Ground-state phase diagram of the hard-core lattice gas on the chain

The infinite chain has a site at every integer x, and R is the distance between two sites. Each site has an occupation n = 0 or 1, and H = Σ V nᵢnⱼ − Σ μ nᵢ, counting each pair once, with couplings labelled by symmetry class. No two particles may form a pair of class 1 or 2.

class | R² | example | pairs per site
1 | 1 | 0 to 1 | 1
2 | 4 | 0 to 2 | 1
4 | 16 | −3 to 1 | 1
5 | 25 | −4 to 1 | 1

Bound the ground-state energy per site, E₀, for all real V₄, V₅ and μ.

With spatial averages θ = ⟨n⟩ and P = ⟨nᵢnⱼ⟩, the energy per site is E = −μθ + V₄P₄ + V₅P₅. An inequality that holds in every state of a small cluster can be averaged over all the cluster's symmetry images. That makes it a linear constraint on these moments in any configuration, periodic or not. Below, a, b, c, … are the values on a cluster's sites, in order, and brackets give the classes of their pairs.

On the straight row a at −4, b at 0, c at 1 [bc excluded; ab in class 4; ac in 5], the integer N = b+c−a has ⟨N⟩ = θ and ⟨N²⟩ = 3θ − 2P₄ − 2P₅, so N(N−1) ≥ 0 gives L₁ = θ − P₄ − P₅ ≥ 0.
On the straight row a at −2, b at −1, c at 0, d at 1, e at 2, f at 3 [ab, ac, bc, bd, cd, ce, de, df, ef excluded; ad, be, cf in a further class 3, with R² = 9; ae, bf in 4; af in 5], ⟨2(1−b)(1−c)(1−d)(1−e)(1−f) + a(1−d)(1−e)(1−f) + 3f(1−a)(1−b)(1−c)⟩ = 2 − 6θ − 2P₄ − 4P₅, so L₂ = 1 − 3θ − P₄ − 2P₅ ≥ 0.

These, with the obvious P₄ ≥ 0 and P₅ ≥ 0, enclose a polytope with 4 vertices. As E is linear, its least value at a vertex bounds E₀ from below.

vertex | k with Lₖ = 0 | θ | P₄ | P₅ | E
I | 1 | 0 | 0 | 0 | 0
II | 2 | 1/3 | 0 | 0 | −μ/3
III | 1, 2 | 1/4 | 1/4 | 0 | (V₄ − μ)/4
IV | 1, 2 | 1/5 | 0 | 1/5 | (V₅ − μ)/5

Periodic structures realize these:
I: the empty lattice.
II: particles only where x ≡ 0 mod 3 (3-site cell).
III: particles only where x ≡ 0 mod 4 (4-site cell).
IV: particles only where x ≡ 0 mod 5 (5-site cell).

As all 4 are realized, the bound is always exact. A realized vertex is a ground state wherever no adjacent vertex (in brackets) is lower:
I: μ ≤ 0 (II), V₄ ≥ μ (III), V₅ ≥ μ (IV).
II: μ ≥ 0 (I), 3V₄ + μ ≥ 0 (III), 3V₅ + 2μ ≥ 0 (IV).
III: μ ≥ V₄ (I), 3V₄ + μ ≤ 0 (II), 4V₅ + μ ≥ 5V₄ (IV).
IV: μ ≥ V₅ (I), 3V₅ + 2μ ≤ 0 (II), 5V₄ ≥ 4V₅ + μ (III).

The last table starts from the box in which each moment has its own range, and admits the Lₖ by cluster size. It counts the region's vertices and those that a structure realizes. The searches whose results were kept took 0.06 s, with candidate clusters and inequalities already listed.

inequalities | vertices | realized | relative volume
none | 8 | 1 | 360
up to 3 sites | 4 | 1 | 60.0
up to 6 sites | 4 | 4 | 1.00